Ground-state bootstrap of a double well coupled to three harmonic modes

On the whole of ℝ⁴, with ħ = 1, H = ½(p_x² + p_y² + p_z² + p_w²) + V and
  V = (x² − 1)² + 0.5(y − x)² + 0.5(z − y)² + w² + 0.5x²w².
Bound the ground energy E₀ on both sides.

Bounds, including derived ones, are rounded outwards (lower ones down, upper ones up). Widths, growth factors and percentages come from the printed numbers, and keep two significant digits.

Expanded, V = x⁴ + 0.5x²w² − 1.5x² − xy + y² − yz + 0.5z² + w² + 1. The ground state is invariant under w → −w and (x, y, z) → (−x, −y, −z). The partial derivatives of V are
  V_x = 4x³ + xw² − 3x − y
  V_y = −x + 2y − z
  V_z = −y + z
  V_w = x²w + 2w
Stationarity, ⟨[H, O]⟩ = 0, gives
  O = xp_x: ⟨p_x²⟩ = 4⟨x⁴⟩ + ⟨x²w²⟩ − 3⟨x²⟩ − ⟨xy⟩
  O = yp_y: ⟨p_y²⟩ = −⟨xy⟩ + 2⟨y²⟩ − ⟨yz⟩
  O = zp_z: ⟨p_z²⟩ = −⟨yz⟩ + ⟨z²⟩
  O = wp_w: ⟨p_w²⟩ = ⟨x²w²⟩ + 2⟨w²⟩
  O = xp_y − yp_x: −4⟨x³y⟩ − ⟨xyw²⟩ − ⟨x²⟩ + 5⟨xy⟩ − ⟨xz⟩ + ⟨y²⟩ = 0
  O = xp_z − zp_x: −4⟨x³z⟩ − ⟨xzw²⟩ − ⟨xy⟩ + 4⟨xz⟩ + ⟨yz⟩ = 0
So E₀ = ⟨ε⟩, with ε = 3x⁴ + 1.5x²w² − 3x² − 2xy + 2y² − 2yz + z² + 2w² + 1.

Every state has ⟨O†O⟩ ≥ 0, and the ground state also has ⟨O†[H, O]⟩ ≥ 0, as O cannot lower its energy. For O = ∂_x + W, with a polynomial W, these are ⟨P⟩ ≥ 0 and ⟨N⟩ ≥ 0, where
  P = xV_x + W² − W_x, N = ½V_xx − 2WV_x + 0.5|∇W|², and likewise in the other variables.

From below:
  O = ∂_x + 0.9x − 0.5y − 0.1z: P₁ = 4x⁴ + x²w² − 2.19x² − 1.9xy − 0.18xz + 0.25y² + 0.1yz + 0.01z² − 0.9
  O = ∂_y − 0.5x + 1.2y − 0.5z: P₂ = 0.25x² − 2.2xy + 0.5xz + 3.44y² − 2.2yz + 0.25z² − 1.2
  O = ∂_z − 0.1x − 0.5y + 0.8z: P₃ = 0.01x² + 0.1xy − 0.16xz + 0.25y² − 1.8yz + 1.64z² − 0.8
  O = ∂_w + 1.4w: P₄ = x²w² + 3.96w² − 1.4
  ε − 0.5P₁ − 0.5P₂ − 0.5P₃ − 0.5P₄ = x⁴ + 0.5x²w² − 2.035x² − 0.08xz + 0.03y² − 0.05yz + 0.05z² + 0.02w² + 3.15
This equals 2.03 + 0.02w² + 0.5x²w² + Σ vᵀGv, where the positive pivots of G's Gaussian elimination show that it is a sum of squares:
  v = (x², 1), G = [1, −1.0475; −1.0475, 1.12], pivots ≈ 1.0, 0.023
  v = (z, y, x), G = [0.05, −0.025, −0.04; −0.025, 0.03, 0; −0.04, 0, 0.06], pivots ≈ 0.050, 0.018, 0.0051
Hence E₀ ≥ 2.03.

Give weight 1 to x and w and weight 2 to y, z and each momentum. Both conditions, for all O up to a total weight, and stationarity, for products of two such O, form a semidefinite program in the moments. Its least and greatest ⟨H⟩ bound E₀, and its duals are checked exactly. The width between the bounds is relative to the zero-point energy, E₀ − min V ≈ 2.92.

constraints | free moments | lower | upper | width | seconds
⟨V⟩ with position moments only | 10 | 0 | none | — | 0.09
weight 2, without ⟨O†[H, O]⟩ ≥ 0 | 9 | 2.12 | none | — | 0.1
weight 2 (12 operators) | 9 | 2.12 | 3.17 | 0.36 | 0.2
weight 3 (28 operators) | 36 | 2.885 | 3.09 | 0.070 | 0.4
weight 4 (72 operators) | 77 | 2.91828 | 2.91916 | 3.0×10⁻⁴ | 4
weight 5 (144 operators) | 226 | 2.9185500 | 2.9185563 | 2.2×10⁻⁶ | 73

Trial states give E₀ ≤ 3.12 (Hartree product) and E₀ ≤ 2.9185543 (20 oscillator states a variable). The bootstrap's upper bound passes the first at weight 3.

With constraints left out at weight 4, each bound's distance from the opposite end of the best interval, [2.9185500, 2.9185543], grows by the factor in brackets:

restriction | lower | upper
no product of two momenta | 2.9169 (×6.0) | 2.965 (×76)
no O above weight 2 mixes variables | 2.906 (×46) | 3.03 (×180)
no O of weight 4 acts on x | 2.886 (×120) | 3.07 (×250)
no O of weight 4 acts on y | 2.9174 (×4.2) | 2.952 (×55)
no O of weight 4 acts on w | 2.91769 (×3.2) | 2.9254 (×11)

The same constraints bound other means. The further columns are uncertified.

mean of | certified at weight 4 | a loose optimum at weight 2, without ⟨O†[H, O]⟩ ≥ 0 | Hartree product state
x² | [0.5102, 0.5120] | 1.032 | 0.43
y² | [0.6394, 0.6409] | 1.05 | 0.35
z² | [0.8267, 0.8282] | 1.20 | 0.50
w² | [0.31797, 0.31811] | 0.35 | 0.32
xy | [0.2555, 0.2572] | 0.70 | 0 within 10⁻⁴
z²w² | [0.26084, 0.26127] | not fixed | 0.16
y²w² | [0.20017, 0.20060] | not fixed | 0.11
x⁴ | [0.5928, 0.5949] | 1.065 | 0.45
p_x² | [0.7372, 0.7394] | 0.46 | 0.65

The loose optimum has ⟨x⁴⟩/⟨x²⟩² = 1.00, as if |x| took a single value, while the true ratio is in [2.261, 2.286]. The variance of y is at least 0.639, so the dipole sum rule makes its polarizability at least 4 × 0.639² ≥ 1.633. A Gaussian with variances 0.37, 0.35, 0.5 and 0.32 gives E₀ ≤ 3.171, above the best upper bound by 8.6% of the zero-point energy.